The magnetization curve of the spin-(2, ½) Heisenberg dimerized J₁–J₂ chain

Each cell n ∈ ℤ has spins aₙ and bₙ of lengths 2 and ½ (ħ = 1), and

H = H₀ − h Sᶻ_total, with H₀ = Σₙ [aₙ·bₙ + 1.5 bₙ·aₙ₊₁ + 2 (aₙ·aₙ₊₁ + bₙ·bₙ₊₁)].

Bound M, the ground state's Sᶻ per cell, for h ≥ 0.

Bounds on energies, M and h are rounded outwards (lower ones down, upper ones up). Widths come from the printed bounds.

Let e(h) be the ground-state energy per cell. At h = 12, the translates of

K = 1.5 a₁·b₁ − 0.5 a₂·b₂ + 1.5 b₁·a₂ + 2 a₁·a₂ + 2 b₁·b₂ − 6 aᶻ₁ − 6 aᶻ₂ − 6 bᶻ₁ − 6 bᶻ₂

add up to H. The lowest sectors of K begin at −21.105 for total Sᶻ = 2 (12 states), −22.28902 for 3 (8), −21.641 for 4 (4) and −19 for 5 (1). So e(12) ≥ −22.290.

Below, L ≤ e comes in the same way from clusters of up to seven spins, with optimized weights. These are separate certificates, which are not printed, and L(12) = −21.5 improves on the bound from K. A matrix-product state with ⟨H₀⟩ ≤ ε and magnetization m (both rounded safely) gives e ≤ U = ε − hm, rounded up. Reversing all spins shows that M ≥ 0 for h > 0. A ground state at h is a trial state at h′, so (h′ − h)M ≤ U(h) − L(h′), and the best h′ on each side gives the last column. A cluster certificate proves M = 2.5 for h > 17.281.

h | ε | m | U | L | proved M
0 | −10.8636 | 0 | −10.8636 | −11.334 | within ±0.33
1.5 | −10.7212 | 0.176 | −10.9852 | −11.466 | 0 to 0.53
3 | −10.219 | 0.398 | −11.413 | −11.853 | 0.02 to 0.75
4.5 | −9.3111 | 0.6395 | −12.1888 | −12.564 | 0.24 to 0.99
6 | −7.9906 | 0.8911 | −13.3372 | −13.659 | 0.51 to 1.21
7.5 | −6.4329 | 1.1225 | −14.8516 | −15.143 | 0.79 to 1.42
9 | −4.7331 | 1.3287 | −16.6914 | −16.97 | 1.03 to 1.61
10.5 | −2.8162 | 1.5254 | −18.8329 | −19.104 | 1.24 to 1.78
12 | −0.6288 | 1.7199 | −21.2676 | −21.5 | 1.44 to 1.93
13.5 | 1.861 | 1.9151 | −23.9928 | −24.162 | 1.66 to 2.11
15 | 4.6871 | 2.1134 | −27.0139 | −27.154 | 1.90 to 2.29
16.5 | 7.9465 | 2.3202 | −30.3368 | −30.446 | 2.12 to 2.45
18 | 11 | 2.5 | −34 | −34 | 2.5

The trial magnetization rises at every step of this grid until it saturates.

At h = 9, the rows 7.5 and 12 give (−15.143 + 16.6914)/1.5 ≤ M ≤ (−16.6914 + 21.5)/3. That interval depends on the cluster (a run of sites in the order a₁, b₁, a₂, …) as follows.

best of up to three clusters of each length, by the sum of both L | L(7.5) | L(12) | M(9) | width, as a part of saturation | time
b₁…a₃ | −16.466 | −22.289 | 0.15 to 1.87 | 69% | 0.05 s
a₁…a₃ | −15.425 | −21.634 | 0.84 to 1.65 | 32% | 0.2 s
b₁…a₄ | −15.408 | −21.632 | 0.85 to 1.65 | 32% | 0.6 s
first table (up to 7 spins) | −15.143 | −21.5 | 1.03 to 1.61 | 23% | 3 s

The rounded table can't prove an exactly flat plateau, but it limits how wide one can be. A state of magnetization M has ⟨H₀⟩ ≥ L + hM for every row of the first table. To be a ground state it must lie at or below every trial energy, which is possible only between the fields listed here for chosen values of M.

M | ⟨H₀⟩ ≥ | lowest h | highest h
1/2 | −10.314 | (−10.314 + 10.7212)/(0.5 − 0.176) ≥ 1.25 | (−7.9906 + 10.314)/(0.8911 − 0.5) ≤ 5.95
3/2 | −3.354 | (−3.354 + 6.4329)/(1.5 − 1.1225) ≥ 8.15 | (−0.6288 + 3.354)/(1.7199 − 1.5) ≤ 12.40